Five strictly correlated electrons in a dome-shaped cloud

In continuous three-dimensional space, five electrons have a density ρ ∝ (1 − r²/4)² for r < 2. Pairs at distance d repel with w = 1/√(d² + 0.25). V is the least mean repulsion of any plan, a joint distribution of the 5 positions with density ρ.

Bounds on V are rounded outwards (lower ones down, upper ones up), and percentages come from the printed numbers unless stated otherwise.

A first bound uses only ∫r²ρ = 5·(4/3) = 20/3. As Σ_{i<j} d² = 5Σ|r_i|² − |Σr_i|², the mean d² of the 10 pairs is at most (1/2)·(20/3) ≈ 3.33, and since w is falling and convex in d², V is at least 10 times w at that d²: V ≥ 5.28.

Upper bounds. The mean number N(r) within r is 1, 2, … at r = 0.759, 1.00, 1.21, 1.43. Cut ρ into 2000 thin shells of equal weight, deal them into 400 equally likely configurations, optimize each one's angles and rotate it at random. Placing electrons at N(r) = t, 1 + t, 2 + t, … for 0 < t < 1 gives V ≤ 5.6913, the zigzag t, 2 − t, 2 + t, 4 − t, 4 + t gives 5.6654, and annealing the deal gives 5.6596 (5 s).

Lower bounds. Suppose w ≥ g = u(r) + u(r′) + Σ_{l≤L} K_l(r, r′) P_l(cos θ) at all radii and mutual angles θ, where each kernel K_l is positive semidefinite. Summed over all pairs and self-pairs, its term is a sum of squared multipole moments, which average at least those of ρ (zero for l > 0). So V ≥ 4∫ρu + ½∬ρρK₀ − ½Σ∫ρK_l(r, r). A semidefinite program finds g in 16 radial splines, and interval arithmetic checks it everywhere, lowering it slightly where needed. Gaps to the best plan are relative to its repulsion:
L | unknowns | V ≥ | gap | time | g at r = r′ = 1.1
0 | 136 | 4.6354 | 18% | 6 s | 0.443
1 | 272 | 5.6144 | 0.80% | 8 s | 0.603 + 0.201 cos θ
2 | 408 | 5.6550 | 0.081% | 8 s | 0.639 + 0.252 cos θ + 0.057 P₂
3 | 544 | no gain | 0.081% | 8 s | 0.639 + 0.253 cos θ + 0.057 P₂
4 | 680 | no gain | 0.081% | 10 s | 0.639 + 0.253 cos θ + 0.057 P₂
Terms of g under 0.0005 in size are left out.

So 5.6550 ≤ V ≤ 5.6596. What follows is uncertified. In the best plan, multipole fluctuations account for 22% of the unrounded gap (l = 2). The rest is any other l, w − g on the plan's pairs, and discretization.

The bound's derivative approximates the Kantorovich potential v = δV/δρ; a trap −v would balance the repulsion. The last three columns are averages over the best plan, for an electron at r and for the count within r:
r | N(r) | ρ | v − v(1.7) | outward force | distance to nearest neighbour | count's variance
0.43 | 0.21 | 0.59 | 1.20 | 0.73 | 1.3 | 0.16
0.63 | 0.61 | 0.53 | 1.03 | 0.93 | 1.4 | 0.24
0.78 | 1.07 | 0.47 | 0.885 | 0.99 | 1.4 | 0.32
0.9 | 1.54 | 0.42 | 0.763 | 1.0 | 1.5 | 0.34
1 | 1.99 | 0.37 | 0.660 | 1.0 | 1.4 | 0.54
1.1 | 2.46 | 0.32 | 0.557 | 1.0 | 1.3 | 0.44
1.2 | 2.95 | 0.27 | 0.456 | 1.0 | 1.4 | 0.21
1.3 | 3.42 | 0.22 | 0.357 | 0.99 | 1.4 | 0.24
1.4 | 3.86 | 0.17 | 0.261 | 0.95 | 1.5 | 0.12
1.5 | 4.25 | 0.12 | 0.170 | 0.91 | 1.6 | 0.19
1.7 | 4.79 | 0.050 | 0 | 0.81 | 1.6 | 0.16

How closely the rounded series for g follow w at r = r′ = 1.1 (rounded and not yet lowered, they can slightly exceed it):
θ | w | L = 1 | L = 2 | L = 4
15° | 1.734 | 0.797 | 0.934 | 0.935
30° | 1.320 | 0.777 | 0.893 | 0.894
45° | 1.021 | 0.745 | 0.831 | 0.832
60° | 0.828 | 0.704 | 0.758 | 0.758
75° | 0.700 | 0.655 | 0.681 | 0.682
90° | 0.612 | 0.603 | 0.611 | 0.611
105° | 0.551 | 0.551 | 0.551 | 0.551
120° | 0.508 | 0.503 | 0.506 | 0.505
150° | 0.458 | 0.429 | 0.456 | 0.456
180° | 0.443 | 0.402 | 0.444 | 0.443

Each program's dual is a relaxed pair distribution. In any plan 5 + 2⟨Σ_{i<j} P_l(cos θ)⟩ is a mean square, but these distributions need to keep it nonnegative only for l ≤ L:
l | L = 1 | L = 2 | L = 4 | plan
1 | 0.1 | 0.1 | 0.1 | 0.1
2 | −2.9 | 0.3 | 0.3 | 0.5
3 | 11 | 5 | 5 | 7
4 | 8 | 12 | 12 | 8
5 | −0.9 | −0.7 | −0.5 | 3
6 | 5 | 6 | 6 | 5

Some of the plan's configurations, as radii and angles from the outermost, with their repulsion before rounding:
1.8 at 0°, 1.2 at 132°, 1.1 at 106°, 1.1 at 105°, 0.34 at 38°: repulsion 5.52
1.7 at 0°, 1.3 at 143°, 1.1 at 109°, 0.92 at 91°, 0.49 at 69°: repulsion 5.63
1.6 at 0°, 1.3 at 143°, 1.1 at 110°, 0.80 at 86°, 0.59 at 77°: repulsion 5.66
1.6 at 0°, 1.3 at 144°, 1.1 at 109°, 0.73 at 83°, 0.66 at 80°: repulsion 5.68
1.6 at 0°, 1.3 at 144°, 1.1 at 109°, 0.73 at 83°, 0.66 at 80°: repulsion 5.68